Band bottom of a square array of quantum dots with plane group p4

A particle in the infinite continuum has H = −∇²/(4π²) + V. The cell is spanned by perpendicular vectors of length 1. With centres in fractional coordinates, V = −15 in discs of radius 0.17 centred at (1/4, 0.4), (0.4, 3/4), (0.6, 1/4) and (3/4, 0.6); V = −8 in a disc of radius 0.12 centred at (0, 0); and V = 0 elsewhere. Bound its least energy E₀.

Bounds are rounded outwards (lower ones down, upper ones up), and each term in a sum's upper bound is rounded up. Percentage widths come from the printed numbers.

The discs fill f = 4×π×0.17² ≈ 0.363168 and π×0.12² ≈ 0.04524 of the cell. So ⟨V⟩ ≈ −5.8094, its variance is σ² ≈ 50.86, and −15 ≤ E₀ ≤ −5.80. Wave vectors are listed in the reciprocal basis, so exp(2πi G·r) is periodic for integers G = (h, j), and |G|² = h² + j². The ground state is periodic, and every wave but the constant has kinetic energy t = |G|² ≥ 1. Temple's bound fails, since 1 − 15 doesn't exceed ⟨V⟩. Capping all those t at 1 lowers H to 1 + V minus the projector on the constant. So E is a lower bound if 1 + V − E is positive, with harmonic mean at least 1. At E = −14.39 that mean is 1/(0.363168/0.39 + 0.04524/7.39 + 0.591592/15.39) ≈ 1.025.

The Fourier coefficients are V(G) = Σ V f F S, where F = 2J₁(x)/x at x = 2π|G| × radius, and S is the mean of exp(−2πi G·r) over the centres. Let w sum |V(G)|² over a set of equivalent G, so that by Parseval the w total σ². Off the constant, H ≥ t − 15, so by the Schur complement any E below −14 with Σ w/(t − 15 − E) ≤ ⟨V⟩ − E is a lower bound. Try E = −16.05, with F and w calculated from unrounded values:

G | count | t | x | F | S | w | w/(t + 1.05) ≤
(1, 0) | 4 | 1 | 1.07, 0.75 | 0.864, 0.931 | −0.405, 1 | 9.823 | 4.792
(1, 1) | 4 | 2 | 1.51, 1.07 | 0.741, 0.864 | 0, 1 | 0.392 | 0.129
(2, 0) | 4 | 4 | 2.14, 1.51 | 0.528, 0.741 | −0.345, 1 | 2.11 | 0.418
(2, 1) | 4 | 5 | 2.39, 1.69 | 0.438, 0.684 | −0.071, 1 | 0.0246 | 0.005
(1, 2) | 4 | 5 | 2.39, 1.69 | 0.438, 0.684 | 0.880, 1 | 22.01 | 3.639
(2, 2) | 4 | 8 | 3.02, 2.13 | 0.219, 0.530 | −0.309, 1 | 0.126 | 0.014
(3, 0) | 4 | 9 | 3.20, 2.26 | 0.162, 0.483 | 0.155, 1 | 0.387 | 0.039
(3, 1) | 4 | 10 | 3.38, 2.38 | 0.112, 0.439 | 0.769, 1 | 1.57 | 0.143
(1, 3) | 4 | 10 | 3.38, 2.38 | 0.112, 0.439 | −0.769, 1 | 0.382 | 0.035

The remaining 14.035, or 28% of σ², has t ≥ 13 and adds at most 0.999. The total, 10.213, is under ⟨V⟩ − E ≥ 10.240, so E₀ ≥ −16.05, which is worse than −14.39, and even than min V.

Now keep all waves below t = Λ, and write [g] for a function's matrix in them. Schur's bound subtracts ([V²] − [V]²)/(Λ − 15 − E) from [V]. Capping the kinetic energy at Λ replaces [V] by [1/(Λ + V − E)]⁻¹ − Λ + E, since a positive g is at least [1/g]⁻¹. Either way, E is a lower bound if t plus that matrix has no eigenvalue below E.

waves | Λ | Ritz (upper) | Schur | capped | width/(⟨V⟩ − E₀) | time
1 | 1 | −5.80 | −18.13 | −14.39 | 137% | 4 ms
9 | 4 | −9.07 | −17.21 | −13.32 | 68% | 5 ms
21 | 8 | −11.24 | −14.74 | −12.69 | 23% | 6 ms
69 | 25 | −11.95 | −12.34 | −12.22 | 4.3% | 13 ms
193 | 64 | −12.039 | −12.110 | −12.101 | 0.99% | 60 ms
593 | 193 | −12.059 | −12.072 | −12.071 | 0.19% | 0.8 s

So −12.071 ≤ E₀ ≤ −12.059. From 69 waves on, the width falls about as Λ^−1.5. The Ritz state has kinetic energy 2.0, and 93% and 0.00028% of its weight in the two sets of discs, which fill 36% and 4.5%.

Second-order perturbation theory has Σw/t ≈ 9.823 + 0.196 + 0.528 + 0.005 + 4.402 + 0.016 + 0.043 + 0.157 + 0.038, plus at most 1.080. Its energy, in [−22.10, −21.01], is provably too low.

At other strengths:

V scaled by | ⟨V⟩ | capped, one wave | E₀ from 193 waves
−1 | 5.81 | 0.39 | [1.579, 1.606]
0.25 | −1.45 | −3.19 | [−2.259, −2.250]
1 | −5.81 | −14.39 | [−12.101, −12.039]
4 | −23.24 | −59.37 | [−56.16, −55.94]